Matching powers in a factorization for a five-term power-law potential in three dimensions

(a) A particle in three dimensions has H = −∇² + V with V = r⁴ − r³ − 3r²/4 − 7r/2 + 5/(2r) (ħ²/2m = 1). E₀ is its lowest energy. Choose the factorization so as to cancel as much of V as possible. Does it give E₀ exactly?
(b) As in (a), with V = r⁴ − r³ − 11r²/4 − 5r/2 + 9/(2r).
(c) As in (a), with V = r⁴ − r³ − 15r²/4 − 2r + 11/(2r).

Bounds are rounded outwards (lower ones down, upper ones up). Gaps and percentages come from the rounded numbers as printed.

(a) The ground state has no node, so work among radial states. Here ∇²ψ = ψ″ + 2ψ′/r, with weight r².

For real W(r), integrating ‖ψ′ + Wψ‖² by parts gives H = A†A + U, with A = d/dr + W and U = V + div W − W², where div W = W′ + 2W/r (it is enough to treat ψ that vanish near r = 0). As A†A ≥ 0, E₀ ≥ inf U, and a number lies under U if the difference can be written with no negative term. Take W = ar² + br + k, and cancel the coefficients in U of
  r⁴: 1 − a² = 0, take a = 1
  r³: −2ab − 1 = −2b − 1 = 0, so b = −1/2
  r²: −2ak − b² − 3/4 = −2k − 1 = 0, so k = −1/2

With W = r² − r/2 − 1/2,
  div W = 4r − 3/2 − 1/r and W² = r⁴ − r³ − 3r²/4 + r/2 + 1/4
  U = 3/(2r) − 7/4
  r(U + 7/4) = 3/2 ≥ 0
so E₀ ≥ −7/4 = −1.75, though not with equality, as U isn't constant.

It pays to cancel less. For W = 13r²/15 − 11/10,
  div W = 52r/15 − 11/(5r) and W² = 169r⁴/225 − 143r²/75 + 121/100
  U = 56r⁴/225 − r³ + 347r²/300 − r/30 − 121/100 + 3/(10r)
  r(U + 3/5) = 56r⁵/225 − r⁴ + 347r³/300 − r²/30 − 61r/100 + 3/10 = (r − 5/3)²[(r − 2/3)²(56r/225 + 109/675) + 17r/8100 + 53/2025] + 53r/36450 + 611/21870 ≥ 0
so E₀ ≥ −3/5 = −0.6.

Upper bound. The mean energy of any trial state is at least E₀. The state ψ = e^(−a²r²/2) has ⟨rⁿ⁺²⟩/⟨rⁿ⟩ = (n + 3)/(2a²) and ⟨r⟩ = 2/(√π·a), and kinetic energy 3a²/2. So ⟨H⟩ = 3a²/2 + 15/(4a⁴) − 4/(√π·a³) − 9/(8a²) − 7/(√π·a) + 5a/√π, which has a minimum near a = 0.923, and a = 1 gives E₀ ≤ 3/2 + 15/4 − 4/√π − 9/8 − 7/√π + 5/√π = 33/8 − 6/√π < 0.74.

A more flexible state does better. Take ψ = (1 + r)φ with φ = r⁵ e^(−5r), so that ψ′/φ = −5r + 1 + 5/r. Averaging over the normalized φ², ⟨rⁿ⁺¹⟩/⟨rⁿ⟩ = (n + 13)/10, so ⟨1/r²⟩ = 25/33, ⟨1/r⟩ = 5/6, ⟨r⟩ = 13/10, ⟨r²⟩ = 91/50, ⟨r³⟩ = 273/100, ⟨r⁴⟩ = 546/125, ⟨r⁵⟩ = 4641/625 and ⟨r⁶⟩ = 41769/3125. Then
  norm = ⟨r² + 2r + 1⟩ = 91/50 + 13/5 + 1 = 271/50
  kinetic = ⟨25r² − 10r − 49 + 10/r + 25/r²⟩ = 91/2 − 13 − 49 + 25/3 + 625/33 = 237/22
  potential = ⟨r⁶ + r⁵ − 7r⁴/4 − 6r³ − 31r²/4 − r + 5 + 5/(2r)⟩ = 41769/3125 + 4641/625 − 1911/250 − 819/50 − 2821/200 − 13/10 + 5 + 25/12 = −866549/75000
and E₀ ≤ (237/22 − 866549/75000)/(271/50) < −0.14.

So −0.60 ≤ E₀ ≤ −0.14, a gap of 15% of the zero-point energy (3.04). Numerically (uncertified) E₀ ≈ −0.540. On the same scale the lower bounds −1.75 and −0.60 miss it by 40% and 2.0%, and the upper bounds 0.74 and −0.14 by 42% and 13%.

(b) Take W = ar² + br + k, and cancel the coefficients in U of
  r⁴: 1 − a² = 0, take a = 1
  r³: −2ab − 1 = −2b − 1 = 0, so b = −1/2
  r²: −2ak − b² − 11/4 = −2k − 3 = 0, so k = −3/2

With W = r² − r/2 − 3/2,
  div W = 4r − 3/2 − 3/r and W² = r⁴ − r³ − 11r²/4 + 3r/2 + 9/4
  U = 3/(2r) − 15/4
  r(U + 15/4) = 3/2 ≥ 0
so E₀ ≥ −15/4 = −3.75, though not with equality, as U isn't constant.

It pays to cancel less. For W = 19r²/20 − 21r/80 − 37/20,
  div W = 19r/5 − 63/80 − 37/(10r) and W² = 361r⁴/400 − 399r³/800 − 4411r²/1280 + 777r/800 + 1369/400
  U = 39r⁴/400 − 401r³/800 + 891r²/1280 + 263r/800 − 421/100 + 4/(5r)
  r(U + 17/6) = 39r⁵/400 − 401r⁴/800 + 891r³/1280 + 263r²/800 − 413r/300 + 4/5 = (r − 2)²[(39/400)r(r − 1)² + (797/9600)(r − 1160/797)² + 577/23910] + 7r⁴/9600 + 3r³/1280 ≥ 0
so E₀ ≥ −17/6 > −2.834.

Upper bound. Take ψ = φ = r⁹ e^(−6r), so that ψ′/φ = 9/r − 6. Averaging over the normalized φ², ⟨rⁿ⁺¹⟩/⟨rⁿ⟩ = (n + 21)/12, so ⟨1/r²⟩ = 36/95, ⟨1/r⟩ = 3/5, ⟨r⟩ = 7/4, ⟨r²⟩ = 77/24, ⟨r³⟩ = 1771/288 and ⟨r⁴⟩ = 1771/144. Then
  kinetic = ⟨36 − 108/r + 81/r²⟩ = 36 − 324/5 + 2916/95 = 36/19
  potential = ⟨r⁴ − r³ − 11r²/4 − 5r/2 + 9/(2r)⟩ = 1771/144 − 1771/288 − 847/96 − 35/8 + 27/10 = −3131/720
and E₀ ≤ 36/19 − 3131/720 < −2.453.

So −2.834 ≤ E₀ ≤ −2.453, a gap of 11% of the zero-point energy (3.44). Numerically (uncertified) E₀ ≈ −2.8065. On the same scale the lower bounds −3.750 and −2.834 miss it by 27% and 0.80%, and the upper by 10%.

(c) Take W = ar² + br + k, and cancel the coefficients in U of
  r⁴: 1 − a² = 0, take a = 1
  r³: −2ab − 1 = −2b − 1 = 0, so b = −1/2
  r²: −2ak − b² − 15/4 = −2k − 4 = 0, so k = −2

With W = r² − r/2 − 2,
  div W = 4r − 3/2 − 4/r and W² = r⁴ − r³ − 15r²/4 + 2r + 4
  U = 3/(2r) − 11/2
  r(U + 11/2) = 3/2 ≥ 0
so E₀ ≥ −11/2 = −5.5, though not with equality, as U isn't constant.

It pays to cancel less. For W = 43r²/50 − 63/25,
  div W = 86r/25 − 126/(25r) and W² = 1849r⁴/2500 − 2709r²/625 + 3969/625
  U = 651r⁴/2500 − r³ + 1461r²/2500 + 36r/25 − 3969/625 + 23/(50r)
  r(U + 19/4) = 651r⁵/2500 − r⁴ + 1461r³/2500 + 36r²/25 − 4001r/2500 + 23/50 = (r − 2)²[(651/2500)r(r − 1/2)² + (151/500)(r − 3/5)² + 13r/2000 + 21/12500] + 11r/2500 + 23/1250 ≥ 0
so E₀ ≥ −19/4 = −4.75.

Upper bound. Take ψ = φ = r¹¹ e^(−7r), so that ψ′/φ = 11/r − 7. Averaging over the normalized φ², ⟨rⁿ⁺¹⟩/⟨rⁿ⟩ = (n + 25)/14, so ⟨1/r²⟩ = 49/138, ⟨1/r⟩ = 7/12, ⟨r⟩ = 25/14, ⟨r²⟩ = 325/98, ⟨r³⟩ = 8775/1372 and ⟨r⁴⟩ = 8775/686. Then
  kinetic = ⟨49 − 154/r + 121/r²⟩ = 49 − 539/6 + 5929/138 = 49/23
  potential = ⟨r⁴ − r³ − 15r²/4 − 2r + 11/(2r)⟩ = 8775/686 − 8775/1372 − 4875/392 − 25/7 + 77/24 = −26357/4116
and E₀ ≤ 49/23 − 26357/4116 < −4.27.

So −4.75 ≤ E₀ ≤ −4.27, a gap of 13% of the zero-point energy (3.65). Numerically (uncertified) E₀ ≈ −4.643. On the same scale the lower bounds −5.50 and −4.75 miss it by 23% and 2.9%, and the upper by 10%.